Three charged spinless bosons on a sphere around a monopole

Three charged spinless bosons move on a continuous sphere of radius R = 3 bohr, pierced evenly by three flux quanta (all Landau levels, no Zeeman term). In units of R and ħ²/mR², and with kinetic momenta π, H = Σ½πᵢ² + ΣV over three pairs, with V = 3/r along the chord r. E is the lowest level with L = 9/2.

Bounds are rounded outwards (lower ones down, upper ones up). Gaps come from the printed numbers.

Shells l = 3/2, 5/2, 7/2, 9/2, … have energies 0.75, 3.25, 6.75, 11.25, … This symmetry first occurs in the configuration (3/2)³, and has 1, 1, 2, 2, 1, 4, 2, … multiplets at kinetic energies 2.25, 4.75, 7.25, 8.25, 9.75, 10.75, 12.75, … So r ≤ 2 gives E ≥ 2.25 + 3 × 1.5 = 6.75.

In Legendre polynomials 1/r = ΣPₖ and r = 4/3 − (4/5)P₁ − (4/21)P₂ − (4/45)P₃ − … By exchange symmetry and angular momentum J, that state and the first of some other symmetries have these numbers of pairs.
pair | J | ⟨1/r⟩ = ⟨P₀⟩ + ⟨P₁⟩ + … | ⟨r⟩ | L = 9/2 | L = 5/2 | L = 3/2
(3/2)², symmetric | 1 | 1 − 11/25 + 1/25 + 3/175 = 108/175 | 176/105 | 0 | 8/5 | 21/10
(3/2)², symmetric | 3 | 1 + 9/25 + 1/25 + 1/1225 = 1716/1225 | 2288/2205 | 3 | 7/5 | 9/10
For L = 9/2, first order is 2.25 + 3 × (4.2024), so E ≤ 14.858. Bazley's V ≥ Π(ΠV⁻¹Π)⁻¹Π, with Π projecting on this configuration, puts 1/⟨r⟩ for ⟨1/r⟩, giving 2.25 + 3 × (2.8912) ≈ 10.924, but the untouched levels start at 4.75, so only that much is proved.

Projecting V + c on all products under a kinetic cut leaves the others above cut − 3c. For example 1/(V + 13.4) ≈ 0.0622 − 0.00850P₁ − 0.00640P₂ − 0.00504P₃ − … Against Rayleigh–Ritz there, relative to the Coulomb shift 8.62:
cut | multiplets | c | lower | upper | gap | time
8.25 | 4 | 0 | 8.250 | 11.585 | 39% | 9 ms
12.75 | 11 | 0.6 | 10.774 | 10.946 | 2.0% | 20 ms
17.75 | 25 | 2.2 | 10.807 | 10.903 | 1.1% | 50 ms
24.25 | 51 | 4.4 | 10.824 | 10.888 | 0.74% | 90 ms
34.75 | 106 | 7.9 | 10.835 | 10.878 | 0.50% | 0.35 s
51.25 | 226 | 13.4 | 10.843 | 10.872 | 0.34% | 8.7 s (with set-up for all rows)
At the last cut c = 0 would give 10.829. Altogether 10.843 ≤ E ≤ 10.872. In the trial state's main configurations, the projected (and trial) state has weight 0.518 (0.505) in (3/2)³, 0.401 (0.406) in (3/2)²(5/2), 0.033 (0.036) in (3/2)²(7/2), 0.025 (0.027) in (3/2)(5/2)² and 0.011 (0.012) in (5/2)³, and its pairs average P₁ ≈ −0.099 (−0.103), P₂ ≈ −0.104 (−0.107) and P₃ ≈ −0.009 (−0.010).

The same method encloses those other symmetries' lowest levels.
symmetry | first in | first order | lowest level | against E
L = 5/2 | (3/2)³ | 2.25 + 3 × (0.9874 + 1.9611) ≈ 11.096 | [9.505, 9.533] | 1.310 to 1.367 below
L = 3/2 | (3/2)³ | 2.25 + 3 × (1.2960 + 1.2607) ≈ 9.920 | [8.810, 8.823] | 2.020 to 2.062 below